Casimir bounds for Fe₁₄ as a closed ladder of 7 rungs with crossed diagonals

All 14 sites are Fe³⁺ (s = 5/2). H = Σ J Sᵢ·Sⱼ over 35 bonds (model values, cm⁻¹):
J = 60 on 1–8, 2–9, 3–10, 4–11, 5–12, 6–13, 7–14
J = 20 on 1–2, 1–7, 2–3, 3–4, 4–5, 5–6, 6–7, 8–9, 8–14, 9–10, 10–11, 11–12, 12–13, 13–14
J = 10 on 1–9, 1–14, 2–8, 2–10, 3–9, 3–11, 4–10, 4–12, 5–11, 5–13, 6–12, 6–14, 7–8, 7–13
Bound E₀, the lowest of its 7.8×10¹⁰ energies, by splitting H into solvable pieces.

Bounds are rounded outwards (lower ones down, upper ones up). Gaps, the slack and its shares come from the printed numbers.

If H is a sum of pieces, E₀ is at least the sum of their lowest eigenvalues. S(A) sums the spins on the sites A, so S(A)² = Σ s(s+1) + 2Σ Sᵢ·Sⱼ. Two such spins of sizes a and b, coupled to c (written a ⊗ b → c), have S(A)·S(B) = [c(c+1) − a(a+1) − b(b+1)]/2. Images are under the 28 symmetries generated by (2 7)(3 6)(4 5)(9 14)(10 13)(11 12), (1 2 3 4 5 6 7)(8 9 10 11 12 13 14) and (1 8)(2 9)(3 10)(4 11)(5 12)(6 13)(7 14).

Minimizing each bond, E₀ ≥ −14×20×(5/2)×(5/2 + 1) − 7×60×(5/2)×(5/2 + 1) − 14×10×(5/2)×(5/2 + 1) = −7350. That would need S₁·S(2,7,8,9,14) = −5×8.75 = −43.75, below its minimum −33.75.

A star is a site with some of its neighbours. A linear program shares the couplings among stars:
  10 S₁·S(2,8) ≥ −10×(5/2)×(5 + 1) = −150 [28 images]
  5 S₁·S(8,9) ≥ −5×(5/2)×(5 + 1) = −75 [28 images]
Pairs in several pieces get their full J: 2×10 = 20 on 1–2; 4×10 + 4×5 = 60 on 1–8; 2×5 = 10 on 1–9 (and pairs equivalent by symmetry). So E₀ ≥ −28×150 − 28×75 = −6300. No weights do better: ⟨Sᵢ·Sⱼ⟩ = −6.25 on 1–2, 1–9; −8.75 on 1–8 (and images) obeys all such inequalities at this energy. But it makes S(1,2,8,9)² = 35 + 2×(−4×6.25 − 2×8.75) = −50, below its minimum 0.

Adding triangles and tetrahedra:
  5 S(1,2,8,9)² ≥ 0 [7 images]
  5 S₁·S(2,8) ≥ −5×(5/2)×(5 + 1) = −75 [28 images]
  20 S₁·S₈ ≥ −20×(5/2)×(5/2 + 1) = −175; likewise S₂·S₉, S₃·S₁₀, S₄·S₁₁, S₅·S₁₂, S₆·S₁₃ and S₇·S₁₄
Pairs in several pieces get their full J: 10 + 2×5 = 20 on 1–2; 20 + 2×10 + 4×5 = 60 on 1–8 (and pairs equivalent by symmetry). Subtract the squares' s(s+1) terms, 140×8.75 = 1225. So E₀ ≥ −28×75 − 7×175 − 1225 = −4550. Bicliques such as S(1,8)·S(2,7,9,14) gain nothing.

S(A)², S(B)² and S(A)·S(B) commute, so mixed pieces are solvable too, bonded or not:
  0.4 S(1,8)·S(2,3,9,10) + 5.2 S(1,8)² + 0.1 S(2,3,9,10)² is least at 0 ⊗ 0 → 0: 0.4×0 + 5.2×0 + 0.1×0 = 0 [14 images]
  −0.2 S(1,9)·S(3,4,10,11) + 2.4 S(3,4,10,11)² is least at 5 ⊗ 0 → 5: −0.2×0 + 2.4×0 = 0 [28 images]
  −1.2 S₁·S(3,6,9,14) + 0.2 S(3,6,9,14)² is least at 5/2 ⊗ 7 → 19/2: −1.2×17.5 + 0.2×56 = −9.8 [14 images]
  −4 S₁·S(9,14) + S(9,14)² is least at 5/2 ⊗ 5 → 15/2: −4×12.5 + 30 = −20 [14 images]
  −0.4 S₁·S₉ ≥ −0.4×(5/2)×(5/2) = −2.5 [14 images]
  −0.4 S₁·S₁₁ ≥ −0.4×(5/2)×(5/2) = −2.5 [14 images]
Pairs in several pieces get their full J: 4×4.8 + 2×0.4 + 2×0.2 − 2×0.2 = 20 on 1–2; 2 + 3×0.4 − 4×0.2 − 2×1.2 = 0 on 1–3; 0.4 − 2×0.2 = 0 on 1–4; 2×10.4 + 8×4.8 + 4×0.2 = 60 on 1–8; 4×4.8 + 4×0.4 + 2×0.2 − 2×0.2 − 0.4 − 2×1.2 − 2×4 = 10 on 1–9; 2×0.4 − 4×0.2 = 0 on 1–10; 2×0.4 − 2×0.2 − 0.4 = 0 on 1–11 (and pairs equivalent by symmetry). Subtract the squares' s(s+1) terms, 459.2×8.75 = 4018. So E₀ ≥ −14×9.8 − 14×20 − 14×2.5 − 14×2.5 − 4018 = −4505.2.

Any state's mean energy bounds E₀ from above. A collinear state with 2, 4, 6, 7, 8, 10, 12 down frustrates 14 bonds and gives −7×375 − 12×125 − 2×62.5 + 12×62.5 + 2×125 = −3250. In a coupled state Sᵢ acts as gᵢS(A) (projection theorem), with g = 1 at first. Joining A to B adds the energy K times the product S(A)·S(B), where K = Σ J gᵢgⱼ over the bonds between them:
  Align S(3,9) to 5: g = 1/2, inner bonds 10×6.25 = 62.5.
  Align S(4,12) to 5: g = 1/2, inner bonds 10×6.25 = 62.5.
  Align S(7,8) to 5: g = 1/2, inner bonds 10×6.25 = 62.5.
  S(4,12) with S₁₁, 5 ⊗ 5/2 → 5/2: product (8.75 − 30 − 8.75)/2 = −15, K = 60×(1/2) + 20×(1/2) = 40, energy −600; g scales by (30 − 15)/8.75 = 12/7 and −5/7.
  S₁ with S(7,8), 5/2 ⊗ 5 → 5/2: product (8.75 − 8.75 − 30)/2 = −15, K = 20×(1/2) + 60×(1/2) = 40, energy −600; g scales by (8.75 − 15)/8.75 = −5/7 and 12/7.
  S(4,11,12) with S₆, 5/2 ⊗ 5/2 → 5: product (30 − 8.75 − 8.75)/2 = 6.25, K = 10×(6/7) = 60/7, energy 375/7; g scales by 1/2 and 1/2.
  S(4,6,11,12) with S₅, 5 ⊗ 5/2 → 5/2: product (8.75 − 30 − 8.75)/2 = −15, K = 20×(3/7) + 20×(1/2) + 10×(−5/14) + 60×(3/7) = 285/7, energy −4275/7; g scales by (30 − 15)/8.75 = 12/7 and −5/7.
  S(1,7,8) with S₁₃, 5/2 ⊗ 5/2 → 5: product (30 − 8.75 − 8.75)/2 = 6.25, K = 10×(6/7) = 60/7, energy 375/7; g scales by 1/2 and 1/2.
  S(3,9) with S₁₀, 5 ⊗ 5/2 → 5/2: product (8.75 − 30 − 8.75)/2 = −15, K = 60×(1/2) + 20×(1/2) = 40, energy −600; g scales by (30 − 15)/8.75 = 12/7 and −5/7.
  S(1,7,8,13) with S₁₄, 5 ⊗ 5/2 → 5/2: product (8.75 − 30 − 8.75)/2 = −15, K = 10×(−5/14) + 60×(3/7) + 20×(3/7) + 20×(1/2) = 285/7, energy −4275/7; g scales by (30 − 15)/8.75 = 12/7 and −5/7.
  S₂ with S(3,9,10), 5/2 ⊗ 5/2 → 0: product (0 − 8.75 − 8.75)/2 = −8.75, K = 20×(6/7) + 60×(6/7) + 10×(−5/7) = 430/7, energy −537.5.
  S(1,7,8,13,14) with S(4,5,6,11,12), 5/2 ⊗ 5/2 → 0: product (0 − 8.75 − 8.75)/2 = −8.75, K = 2×20×(36/49)×(6/7) + 2×10×(−5/7)×(6/7) + 60×(6/7)×(6/7) = 19560/343, energy −24450/49.
So E₀ ≤ 3×62.5 − 3×600 + 2×375/7 − 2×4275/7 − 537.5 − 24450/49 < −3763.2, with S = 0.

method | certified E₀ | relative gap to −4151.3
35 bonds | ≥ −7350.0 | 77%
+ 364 stars | ≥ −6300.0 | 52%
+ 35 triangles and tetrahedra | ≥ −4550.0 | 9.6%
+ 84 bicliques | ≥ −4550.0 | 9.6%
98 pieces as above | ≥ −4505.2 | 8.5%
best mixed pieces found on pairs, ≤ 6 connected sites, stars or bicliques (<0.1 s) | ≥ −4474.1 | 7.8%
SDP, ⟨O†O⟩ ≥ 0 for O linear in the spins (7 moments, <0.1 s) | ≥ −4778.7 | 15%
SDP, O quadratic (194 moments, 0.2 s) | ≥ −4180.7 | 0.71%
collinear | ≤ −3250.0 | 22%
coupled | ≤ −3763.2 | 9.3%
matrix-product state (80 multiplets kept, S = 0, 2 s) | ≤ −4151.3 | 0

Uncertified ⟨Sᵢ·Sⱼ⟩, averaged over images, in the matrix-product state (coupled state in brackets): −5.03 (−4.92) on 1–2, −8.11 (−7.04) on 1–8, 4.73 (4.08) on 1–9. The last split's slack, −4151.3 + 4505.2 = 353.9, divides among its pieces by how far their means in that state (from unrounded correlations) exceed their minima:
piece | mean | minimum | share with images
−0.2 S(1,9)·S(3,4,10,11) + 2.4 S(3,4,10,11)² | 3.4 | 0 | 27%
0.4 S(1,8)·S(2,3,9,10) + 5.2 S(1,8)² + 0.1 S(2,3,9,10)² | 6.6 | 0 | 26%
−4 S₁·S(9,14) + S(9,14)² | −15.0 | −20 | 20%
−1.2 S₁·S(3,6,9,14) + 0.2 S(3,6,9,14)² | −5.6 | −9.8 | 17%
−0.4 S₁·S₁₁ | −0.4 | −2.5 | 8%
−0.4 S₁·S₉ | −1.9 | −2.5 | 2%